Local energies for hard-core bosons on a graph of six sites and seven bonds

The bonds ⟨ij⟩ are 1–2, 1–3, 2–3, 3–4, 3–5, 4–6, 5–6. N bosons, at most one to a site, have H = Σ [V nᵢnⱼ − t(bᵢ†bⱼ + bⱼ†bᵢ)]. Enclose the lowest eigenvalue E₀ for
  (a) N = 2; t = 1; V = 4
  (b) N = 2; t = 1; V = 8
  (c) N = 2; t = 3 on 1–2, 4–6, 5–6 and 2 elsewhere; V = 4 on 1–2, 6 on 1–3, 2–3 and −1 elsewhere

Bounds are rounded outwards (lower ones down, upper ones up). Percentages come from the rounded numbers as printed.

(a) No off-diagonal element is positive, so by Perron–Frobenius some ground state is nonnegative and has every symmetry. Up to the site permutations (1 2) and (4 5), the amplitudes (with their weights) are ψ₁ on 110000 (1), ψ₂ on 101000 (2), ψ₃ on 100100 (4), ψ₄ on 100001 (2), ψ₅ on 001100 (2), ψ₆ on 001001 (1), ψ₇ on 000110 (1), ψ₈ on 000101 (2). The weight w counts the configurations that share an amplitude. H is symmetric for the squared norm Σ wψ², and ⟨H⟩ = Σ wψ(Hψ)/Σ wψ². On the amplitudes, H acts as
  (Hψ)₁ = 4ψ₁ − 2ψ₂
  (Hψ)₂ = −ψ₁ + 3ψ₂ − 2ψ₃
  (Hψ)₃ = −ψ₂ − ψ₃ − ψ₄ − ψ₅
  (Hψ)₄ = −2ψ₃ − ψ₄ − ψ₆
  (Hψ)₅ = −2ψ₃ + 4ψ₅ − ψ₆ − ψ₇
  (Hψ)₆ = −2ψ₄ − 2ψ₅ − 2ψ₈
  (Hψ)₇ = −2ψ₅ − 2ψ₈
  (Hψ)₈ = −ψ₆ − ψ₇ + 4ψ₈
The row sums are 2, 0, −4, −4, 0, −6, −4, 2, so E₀ ≥ −6 (Gershgorin).

For any positive ψ, the lowest level is a weighted average of the entry-by-entry ratios Hψ/ψ, as the overlap of ψ with that nonnegative ground state shows. So the least ratio is a lower bound (Barta), while ⟨H⟩ is an upper bound. ψ = (1, 2, 4, 5, 2, 5, 2, 1) gives Hψ = (0, −3, −13, −18, −7, −16, −6, −3), with ratios 0, −1.5, −3.25, −3.6, −3.5, −3.2, −3, −3. The least gives E₀ ≥ −18/5 = −3.6, and ⟨H⟩ = (−12 − 208 − 180 − 28 − 80 − 12 − 6)/(1 + 8 + 64 + 50 + 8 + 25 + 4 + 2) = −263/81 ≤ −3.2469.

ψ = (2, 4, 11, 16, 6, 15, 6, 3) gives Hψ = (0, −12, −37, −53, −19, −50, −18, −9), with ratios of about 0, −3, −3.36, −3.31, −3.17, −3.33, −3, −3. The least gives E₀ ≥ −37/11 ≥ −3.3637, and ⟨H⟩ = (−96 − 1628 − 1696 − 228 − 750 − 108 − 54)/(4 + 32 + 484 + 512 + 72 + 225 + 36 + 18) = −1520/461 ≤ −3.2971.

Hence −3.3637 ≤ E₀ ≤ −3.2971, a gap of 2.0% of the trial energy's depth below the best unsymmetrized configuration (at 0). Numerically (uncertified) E₀ ≈ −3.3043, so the lower bound has 89% of the slack.

(b) Now
  (Hψ)₁ = 8ψ₁ − 2ψ₂
  (Hψ)₂ = −ψ₁ + 7ψ₂ − 2ψ₃
  (Hψ)₃ = −ψ₂ − ψ₃ − ψ₄ − ψ₅
  (Hψ)₄ = −2ψ₃ − ψ₄ − ψ₆
  (Hψ)₅ = −2ψ₃ + 8ψ₅ − ψ₆ − ψ₇
  (Hψ)₆ = −2ψ₄ − 2ψ₅ − 2ψ₈
  (Hψ)₇ = −2ψ₅ − 2ψ₈
  (Hψ)₈ = −ψ₆ − ψ₇ + 8ψ₈
The row sums are 6, 4, −4, −4, 4, −6, −4, 6, so E₀ ≥ −6.

ψ = (1, 1, 4, 6, 2, 6, 2, 1) gives Hψ = (6, −2, −13, −20, 0, −18, −6, 0), with ratios of about 6, −2, −3.25, −3.33, 0, −3, −3, 0. The least gives E₀ ≥ −10/3 ≥ −3.3334, and ⟨H⟩ = (6 − 4 − 208 − 240 − 108 − 12)/(1 + 2 + 64 + 72 + 8 + 36 + 4 + 2) = −566/189 ≤ −2.9947.

ψ = (1, 3, 12, 19, 4, 16, 4, 2) gives Hψ = (2, −4, −38, −59, −12, −50, −12, −4), with ratios of about 2, −1.33, −3.17, −3.11, −3, −3.125, −3, −2. The least gives E₀ ≥ −19/6 ≥ −3.1667, and ⟨H⟩ = (2 − 24 − 1824 − 2242 − 96 − 800 − 48 − 16)/(1 + 18 + 576 + 722 + 32 + 256 + 16 + 8) = −5048/1629 ≤ −3.0988.

Hence −3.1667 ≤ E₀ ≤ −3.0988, a gap of 2.2% of the trial energy's depth below the best unsymmetrized configuration (at 0). Numerically E₀ ≈ −3.1052, so the lower bound has 91% of the slack.

(c) Now
  (Hψ)₁ = 4ψ₁ − 4ψ₂
  (Hψ)₂ = −2ψ₁ + 3ψ₂ − 4ψ₃
  (Hψ)₃ = −2ψ₂ − 3ψ₃ − 3ψ₄ − 2ψ₅
  (Hψ)₄ = −6ψ₃ − 3ψ₄ − 2ψ₆
  (Hψ)₅ = −4ψ₃ − ψ₅ − 3ψ₆ − 2ψ₇
  (Hψ)₆ = −4ψ₄ − 6ψ₅ − 4ψ₈
  (Hψ)₇ = −4ψ₅ − 6ψ₈
  (Hψ)₈ = −2ψ₆ − 3ψ₇ − ψ₈
The row sums are 0, −3, −10, −11, −10, −14, −10, −6, so E₀ ≥ −14.

ψ = (1, 2, 4, 5, 5, 6, 4, 3) gives Hψ = (−4, −12, −41, −51, −47, −62, −38, −27), with ratios of about −4, −6, −10.25, −10.2, −9.4, −10.33, −9.5, −9. The least gives E₀ ≥ −31/3 ≥ −10.3334, and ⟨H⟩ = (−4 − 48 − 656 − 510 − 470 − 372 − 152 − 162)/(1 + 8 + 64 + 50 + 50 + 36 + 16 + 18) = −2374/243 ≤ −9.7695.

ψ = (1, 2, 6, 8, 7, 9, 6, 4) gives Hψ = (−4, −20, −60, −78, −70, −90, −52, −40), with ratios of about −4, −10, −10, −9.75, −10, −10, −8.67, −10. The least gives E₀ ≥ −10, and ⟨H⟩ = (−4 − 80 − 1440 − 1248 − 980 − 810 − 312 − 320)/(1 + 8 + 144 + 128 + 98 + 81 + 36 + 32) = −2597/264 ≤ −9.8371.

Hence −10 ≤ E₀ ≤ −9.8371, a gap of 1.8% of the trial energy's depth below the best unsymmetrized configuration (at −1). Numerically E₀ ≈ −9.8538, so the lower bound has 90% of the slack.